Exactly solvable pieces for the SU(3) Heisenberg model on a bond-depleted square lattice, J = (2/3, 1)

SU(3) spins, each with three colours, sit on an infinite square lattice with 1/5 of its bonds removed. Its 2D cell has five sites (A, B1 to B4), and B1(0,1) is B1 shifted by (0,1) cells. Each cell's eight bonds form two symmetry classes:
class 1, J₁ = 2/3: A–B1(0,1), A–B2, A–B3(1,0), A–B4(1,1) (making four-arm stars)
class 2, J₂ = 1: B1–B2, B1–B4, B2–B3, B3–B4 (making squares)
H = Σ J Pᵢⱼ counts each bond once, and Pᵢⱼ swaps two sites' colours. Bound the ground-state energy per site, e.

Decimal bounds are rounded outwards (lower ones down, upper ones up). Gaps and percentages come from the printed numbers.

Let pₖ be the mean of ⟨P⟩ over class k. The classes have 4/5 and 4/5 bonds per site, so e = (8/15)p₁ + (4/5)p₂. An operator inequality on a small piece, averaged over its symmetry copies, constrains p₁ and p₂ in any state. Minimizing e under such constraints gives a lower bound. A piece's sites are numbered as listed. The sum C of all swaps within a set equals Σ (column − row) over the boxes of its Young diagram, which has at most three rows, and subsets' diagrams combine by the Littlewood–Richardson rule. Diagrams are given by row lengths, in the order of the C terms.

Single bonds allow −1 ≤ p₁, p₂ ≤ 1, so e ≥ −4/3, with the optimum p = (−1, −1).

Stars.
(a) On the three-arm star {B1, B2, B4, A(0,−1)}, P₁₂+P₁₃+P₁₄ = C(1…4) − C(2…4) has minimum −2, at [2,1,1] [2,1] (C = −2, 0), and next −1, at [3,1] [3] (C = 2, 3). Its bonds 1–4 (class 1) and 1–2, 1–3 (class 2) give p₁ + 2p₂ ≥ −2, which the last optimum's −3 violates.
(b) On the four-arm star {A, B2, B1(0,1), B3(1,0), B4(1,1)}, P₁₂+P₁₃+P₁₄+P₁₅ = C(1…5) − C(2…5) has minimum −2, at [2,2,1] [2,2] (C = −2, 0) and [3,1,1] [3,1] (C = 0, 2), and next −1, at [4,1] [4] (C = 5, 6). Its four bonds of class 1 give 4p₁ ≥ −2, which the last optimum's −4 violates.
By (a) and (b), e = (2/5)(p₁ + 2p₂) + (1/30)(4p₁) ≥ −4/5 − 1/15 = −13/15, now at p = (−1/2, −3/4).

Complete multipartite pieces.
(c) On the square {B1, B3, B2, B4} (opposite corners first), P₁₃+P₁₄+P₂₃+P₂₄ = C(1…4) − C(3,4) − C(1,2) has minimum −2, at [2,1,1] [2] [1,1] (C = −2, 1, −1) and [2,2] [2] [2] (C = 0, 1, 1), up to swapping like groups of sites, and next 0, for example at [2,1,1] [1,1] [1,1] (C = −2, −1, −1). Its four bonds of class 2 give 4p₂ ≥ −2, which the last optimum's −3 violates.
By (b) and (c), e = (2/15)(4p₁) + (1/5)(4p₂) ≥ −4/15 − 2/5 = −2/3, now at p = (−1/2, −1/2).

Trial states give upper bounds.
A group of n sites, antisymmetrized in n colours, has P = −1 inside. Between groups of n and m sites with s colours in common, ⟨P⟩ = s/(nm).
Colour {A} with 1, {B1, B4} with 1,2, {B2, B3} with 2,3, {A(0,1)} with 3, {B1(0,1), B4(0,1)} with 2,3 and {B2(0,1), B3(0,1)} with 1,2, and repeat by (1,0) and (0,2). Then p₁ = 0 and p₂ = (4 × (−1) + 4 × 1/4)/8 = −3/8, so e ≤ −3/10 = −0.3.
Colour {A, B1, B2} with 1,2,3, {B3, B4, A(−1,0)} with 1,2,3, {B1(0,1), B2(0,1)} with 1,2 and {B3(0,1), B4(0,1)} with 1,3, and repeat by (1,1) and (1,−1). Then p₁ = (2 × (−1) + 6 × 1/3)/8 = 0 and p₂ = (4 × (−1) + 2 × 1/4 + 2 × 1/3)/8 = −17/48, so e ≤ −17/60 < −0.2833.
Random colours have e = 4/9, and the first state gains 67/90 on that.

Each row keeps the pieces above it, except in the last column. Gaps run from the exact fractions above to the −3/10 of the first state, relative to that gain.
pieces added | inequalities kept for these pieces (the strongest for each left side) | e ≥ | gap | e ≥ from these and single bonds
single bonds | 4 | −1.3334 | 139% | −1.3334
stars | 4 | −0.8667 | 76% | −0.8667
complete multipartite pieces | 1 | −0.6667 | 49% | −0.9334
The last column also rests on:
  for complete multipartite pieces, e = (8/15)p₁ + (1/5)(4p₂) ≥ −8/15 − 2/5 = −14/15
Of the inequalities kept in all rows together, two aren't printed above, as no bound in the table needs them.

So −0.6667 ≤ e ≤ −0.3000. The first state leaves slack 2 in (b) and 1/2 in (c). Multiplied by 2/15 and 1/5, that is 73% and 27% of the gap of 11/30. With e ≤ −3/10, the inequalities above force −0.500 ≤ p₁ ≤ 0.188; −0.500 ≤ p₂ ≤ −0.041. Separable pairs have p₂ ≥ 0, so there are entangled bonds in class 2.

With unweighted pieces alone, the bound depends on the number of colours as follows:
colours | inequalities that decide | e ≥
2 | p₁ + 2p₂ ≥ −1 (three-arm star); 4p₁ ≥ −1 (four-arm star) | −13/30
3 | 4p₁ ≥ −2 (four-arm star); 4p₂ ≥ −2 (square) | −2/3
4 | p₂ ≥ −1 (bond); 4p₁ ≥ −3 (four-arm star) | −6/5
5, 6 or 8 | p₁ ≥ −1 (bond); p₂ ≥ −1 (bond) | −4/3